Limits on short-range order in an alloy on the 1/5-depleted square lattice

The infinite 1/5-depleted square lattice consists of the integer points (x, y) with x + 2y not divisible by 5, with metric R² = x² + y². A fraction θ of the sites hold solute atoms (n = 1), and the rest host atoms (n = 0). Each symmetry class of pairs has a mean P = ⟨nᵢnⱼ⟩ and a Warren–Cowley parameter α = (P − θ²)/(θ − θ²).

class | R² | example | pairs per site
1 | 1 | (1,0) to (2,0) | 1
1′ | 1 | (0,1) to (1,1) | 1/2
2′ | 2 | (1,0) to (2,1), ends share 2 class-1 neighbours | 1/2
3 | 4 | (1,0) to (3,0), a site at its midpoint | 1

Bound α₃ from both sides, over all arrangements with (θ, α₁, α₁′, α₂′) = (1/3, 0.75, −0.25, 0.6), (1/4, −0.15, 0.3, 0.35), (1/2, 0.05, −0.7, −0.25), (1/2, −0.6, −0.25, 0.2) or (1/2, 0, 0.25, −0.1).

An inequality that holds in every state of a small cluster can be averaged over all the cluster's symmetry images. That makes it a linear constraint on the moments (θ, P₁, P₁′, P₂′, P₃) in any configuration, periodic or not. Below, a, b, c, … are the values on a cluster's sites, in order, and brackets give the classes of their pairs. Coexisting domains of periodic structures attain any weighted mean of their moments.

For (1/3, 0.75, −0.25, 0.6), P = (1 + 2α)/9.
Trivially P₁ ≥ 0, so α₁ ≥ −1/2. Let I be solute atoms only where 2x − y ≡ 3 mod 5 (4-site cell), with moments (1/4, 0, 0, 0, 0). Let II be solute atoms only where 2x − y ≡ 2, 3 mod 5 (4-site cell), with moments (1/2, 0, 1/2, 1/2, 0). The mixture (2/3) I + (1/3) II attains it.
On the pair a (1,0), b (2,0) [in class 1], L₁ = ⟨b(1−a)⟩ = θ − P₁ ≥ 0.
P₁ = θ − L₁ ≤ 1/3, so α₁ ≤ 1. Let III be the pure host, with moments (0, 0, 0, 0, 0). Let IV be the pure solute, with moments (1, 1, 1, 1, 1). The mixture (2/3) III + (1/3) IV attains it.

Now fix α₁ = 0.75, so that P₁ = 5/18.
Trivially P₁′ ≥ 0, so α₁′ ≥ −1/2. Let V be solute atoms only where 2x − y ≡ 1, 3 mod 5 (4-site cell), with moments (1/2, 1/4, 0, 0, 1/4). Let VI be solute atoms only where 3x + y ≡ 1, 2, 8, 9 mod 10 (8-site cell), with moments (1/2, 1/2, 0, 1/2, 0). The mixture (1/3) III + (2/9) V + (4/9) VI attains it.
On (0,1), (1,1) [in class 1′], L₂ = ⟨b(1−a)⟩ = θ − P₁′ ≥ 0.
P₁′ = θ − L₂ ≤ 1/3, so α₁′ ≤ 1. The mixture (11/18) III + (1/9) II + (5/18) IV attains it.

Now fix α₁′ = −0.25, so that P₁ = 5/18 and P₁′ = 1/18.
On the right triangle a (1,0), b (2,0), c (1,1) [ab, ac in class 1; bc in 2′], the integer N = b+c−a has ⟨N⟩ = θ and ⟨N²⟩ = 3θ − 4P₁ + 2P₂′, so N(N−1) ≥ 0 gives L₃ = θ − 2P₁ + P₂′ ≥ 0.
P₂′ = 2P₁ + L₃ − θ ≥ 2/9, so α₂′ ≥ 1/2. The mixture (7/18) III + (2/9) V + (1/3) VI + (1/18) IV attains it.
On (1,0), (2,1) [in class 2′], L₄ = ⟨b(1−a)⟩ = θ − P₂′ ≥ 0.
P₂′ = θ − L₄ ≤ 1/3, so α₂′ ≤ 1. Let VII be solute atoms only where x + y ≡ 0 mod 2 (8-site cell), with moments (1/2, 0, 0, 1/2, 1/2). The mixture (7/18) III + (1/9) VII + (4/9) VI + (1/18) IV attains it.

Now fix α₂′ = 0.6, so that P₁ = 5/18, P₁′ = 1/18 and P₂′ = 11/45.
Trivially P₃ ≥ 0, so α₃ ≥ −1/2. Let VIII be solute atoms only where 2x − y ≡ 1, 2, 8, 9 mod 10 (8-site cell), with moments (1/2, 1/4, 1/4, 0, 0). The mixture (1/3) III + (1/45) II + (8/45) VIII + (7/15) VI attains it.
On (1,0), (2,0), (3,0) [ab in 1; bc in 1′; ac in 3], (b+c−a)(b+c−a−1) ≥ 0 gives L₅ = θ − P₁ + P₁′ − P₃ ≥ 0.
P₃ = θ − P₁ + P₁′ − L₅ ≤ 1/9, so α₃ ≤ 0. The mixture (7/18) III + (1/45) VII + (8/45) V + (16/45) VI + (1/18) IV attains it. These bounds on α₃ span 33% of a lone pair's range, −1/2 to 1.

For (1/4, −0.15, 0.3, 0.35), P = (1 + 3α)/16, so P₁ = 11/320, P₁′ = 19/160 and P₂′ = 41/320.
Trivially P₃ ≥ 0, so α₃ ≥ −1/3. Let IX be solute atoms only where 3x + y ≡ 2, 3 mod 10 (8-site cell), with moments (1/4, 0, 1/4, 0, 0). Let X be solute atoms only where x + y ≡ 0 mod 3 (12-site cell), with moments (1/3, 0, 0, 1/6, 0). The mixture (63/160) III + (3/160) IX + (93/320) X + (51/320) II + (11/80) VIII attains it.
On the sites of L₅, (a+b−c)(a+b−c−1) ≥ 0 gives L₆ = θ + P₁ − P₁′ − P₃ ≥ 0.
P₃ = θ + P₁ − P₁′ − L₆ ≤ 53/320, so α₃ ≤ 11/20. Let XI be solute atoms only at (0,−1), (0,1), (2,1), (0,3), with periods (4,−2), (2,4) (16-site cell), with moments (1/4, 0, 0, 0, 1/4). Let XII be solute atoms only where 3x + y ≡ 1, 4, 7, 8 mod 10 (8-site cell), with moments (1/2, 1/4, 1/2, 0, 1/4). The mixture (63/160) III + (17/80) XI + (5/32) VII + (1/10) II + (11/80) XII attains it. These bounds on α₃ span 66% of a lone pair's range, −1/3 to 1.

For (1/2, 0.05, −0.7, −0.25), P = (1 + α)/4, so P₁ = 21/80, P₁′ = 3/40 and P₂′ = 3/16.
On the sites of L₅, (a+b+c−1)(a+b+c−2) ≥ 0 gives L₇ = 1 − 3θ + P₁ + P₁′ + P₃ ≥ 0.
P₃ = 3θ + L₇ − 1 − P₁ − P₁′ ≥ 13/80, so α₃ ≥ −7/20. The mixture (1/80) VII + (3/20) II + (5/8) V + (17/80) VI attains it.
P₃ = θ − P₁ + P₁′ − L₅ ≤ 5/16, so α₃ ≤ 1/4. The mixture (3/40) III + (13/80) VII + (5/8) V + (1/16) VI + (3/40) IV attains it. These bounds on α₃ span 30% of a lone pair's range, −1 to 1.

For (1/2, −0.6, −0.25, 0.2), P = (1 + α)/4, so P₁ = 1/10, P₁′ = 3/16 and P₂′ = 3/10.
P₃ = 3θ + L₇ − 1 − P₁ − P₁′ ≥ 17/80, so α₃ ≥ −3/20. The mixture (9/40) VII + (3/8) II + (2/5) V attains it.
P₃ = θ + P₁ − P₁′ − L₆ ≤ 33/80, so α₃ ≤ 13/20. Let XIII be solute atoms only where y ≡ 0 mod 2 (8-site cell), with moments (1/2, 1/4, 1/4, 0, 1/2). The mixture (3/5) VII + (1/20) XIII + (7/20) XII attains it. These bounds on α₃ span 40% of a lone pair's range, −1 to 1.

For (1/2, 0, 0.25, −0.1), P = (1 + α)/4, so P₁ = 1/4, P₁′ = 5/16 and P₂′ = 9/40.
On the sites of L₅, (a−b+c)(a−b+c−1) ≥ 0 gives L₈ = θ − P₁ − P₁′ + P₃ ≥ 0.
P₃ = P₁ + P₁′ + L₈ − θ ≥ 1/16, so α₃ ≥ −3/4. The mixture (9/40) II + (3/10) VIII + (1/4) XII + (9/40) VI attains it.
P₃ = θ + P₁ − P₁′ − L₆ ≤ 7/16, so α₃ ≤ 3/4. The mixture (9/80) III + (9/40) VII + (3/10) XIII + (1/4) XII + (9/80) IV attains it. These bounds on α₃ span 75% of a lone pair's range, −1 to 1.

The searches whose results were kept took 0.02 s, with candidate clusters and inequalities already listed.